A relativistic kinetic energy with a quadratic-plus-quartic potential in two dimensions

(a) A particle in two dimensions has H = √(p² + M²) + V with M = 0 and V = 2r⁴ − r²/2 (ħ = c = 1). Enclose its lowest energy E₀.
(b) Enclose its lowest energy E₀ with angular momentum ℓ = 1. The rest is as in (a).
(c) Enclose its lowest energy E₀ with angular momentum ℓ = 3. The rest is as in (a).

Bounds are rounded outwards (lower ones down, upper ones up). Gaps and percentages come from the rounded numbers as printed.

(a) As e^(−t|p|) preserves positivity, Barta's |p| ≥ (|p|φ)/φ holds for φ > 0. On the Poisson kernel b(b² + r²)^(−3/2), and on its integral over b, |p| acts as −∂/∂b.

φ = (1/4 + r²)^(−1/2) gives |p| ≥ (1/2)/(1/4 + r²). With U = V + (1/2)/(1/4 + r²),
  (4r² + 1)(U − 7/8) = 8r⁶ − 4r² + 9/8 = 8r²(r² − 1/2)² + 8(r² − 3/8)² ≥ 0
so E₀ ≥ 7/8 = 0.875.

φ = (1 + r²)^(−3/2) gives |p| ≥ (2 − r²)/(1 + r²). With U = V + (2 − r²)/(1 + r²),
  (r² + 1)(U − 6/5) = 2r⁶ + 3r⁴/2 − 27r²/10 + 4/5 = (r² − 1/2)²(2r² + 16/5) + 3r⁴/10 ≥ 0
so E₀ ≥ 6/5 = 1.2.

Upper bound. The state ψ = e^(−a²r²/2) has ⟨H⟩ = √π·a/2 + 4/a⁴ − 1/(2a²). That is least near a = 1.71, and a = 5/3 gives E₀ ≤ 5√π/6 + 324/625 − 9/50 = 423/1250 + 5√π/6 < 1.816.

So 1.200 ≤ E₀ ≤ 1.816, a gap of 34% of the height above M + min V (1.83). Numerically (uncertified) E₀ ≈ 1.7962. On the same scale the lower bounds 0.875 and 1.200 miss it by 50% and 33%, and the upper by 1.1%.

(b) Writing ψ = re^(iθ)f(r) makes f a radial function in 4 dimensions, on which |p| acts as it does there. On the Poisson kernel b(b² + r²)^(−5/2), and on its integral over b, |p| acts as −∂/∂b.

φ = (4/9 + r²)^(−3/2) gives |p| ≥ 2/(4/9 + r²). With U = V + 2/(4/9 + r²),
  (9r² + 4)(U − 7/3) = 18r⁶ + 7r⁴/2 − 23r² + 26/3 = (r² − 7/12)²(18r² + 615/32) + (169/32)(r² − 33/52)² ≥ 0
so E₀ ≥ 7/3 > 2.33.

φ = (1 + r²)^(−5/2) gives |p| ≥ (4 − r²)/(1 + r²). With U = V + (4 − r²)/(1 + r²),
  (r² + 1)(U − 5/2) = 2r⁶ + 3r⁴/2 − 4r² + 3/2 = (r² − 1/2)²(2r² + 3/2) + 2(r² − 3/4)² ≥ 0
so E₀ ≥ 5/2 = 2.5.

Upper bound. The state f = e^(−a²r²/2) has ⟨H⟩ = 3√π·a/4 + 12/a⁴ − 1/a². That is least near a = 1.98, and a = 2 gives E₀ ≤ 3√π/2 + 3/4 − 1/4 = 1/2 + 3√π/2 < 3.16.

So 2.50 ≤ E₀ ≤ 3.16, a gap of 21% of the height above M + min V (3.17). Numerically (uncertified) E₀ ≈ 3.142. On the same scale the lower bounds 2.33 and 2.50 miss it by 26% and 20%, and the upper by 0.57%.

(c) Writing ψ = r³e^(3iθ)f(r) makes f a radial function in 8 dimensions, on which |p| acts as it does there. On the Poisson kernel b(b² + r²)^(−9/2), and on its integral over b, |p| acts as −∂/∂b.

φ = (1 + r²)^(−7/2) gives |p| ≥ 7/(1 + r²). With U = V + 7/(1 + r²),
  (r² + 1)(U − 237/50) = 2r⁶ + 3r⁴/2 − 131r²/25 + 113/50 = (r² − 3/4)²(2r² + 953/400) + (847/400)(r² − 29/44)² ≥ 0
so E₀ ≥ 237/50 = 4.74.

φ = (1 + r²)^(−9/2) gives |p| ≥ (8 − r²)/(1 + r²). With U = V + (8 − r²)/(1 + r²),
  (r² + 1)(U − 39/8) = 2r⁶ + 3r⁴/2 − 51r²/8 + 25/8 = 2r²(r² − 3/4)² + (9/2)(r² − 5/6)² ≥ 0
so E₀ ≥ 39/8 > 4.87.

Upper bound. The state f = e^(−a²r²/2) has ⟨H⟩ = 35√π·a/32 + 40/a⁴ − 2/a². That is least near a = 2.35, and a = 5/2 gives E₀ ≤ 175√π/64 + 128/125 − 8/25 < 5.56.

So 4.87 ≤ E₀ ≤ 5.56, a gap of 13% of the height above M + min V (5.52). Numerically (uncertified) E₀ ≈ 5.492. On the same scale the lower bounds 4.74 and 4.87 miss it by 14% and 11%, and the upper by 1.2%.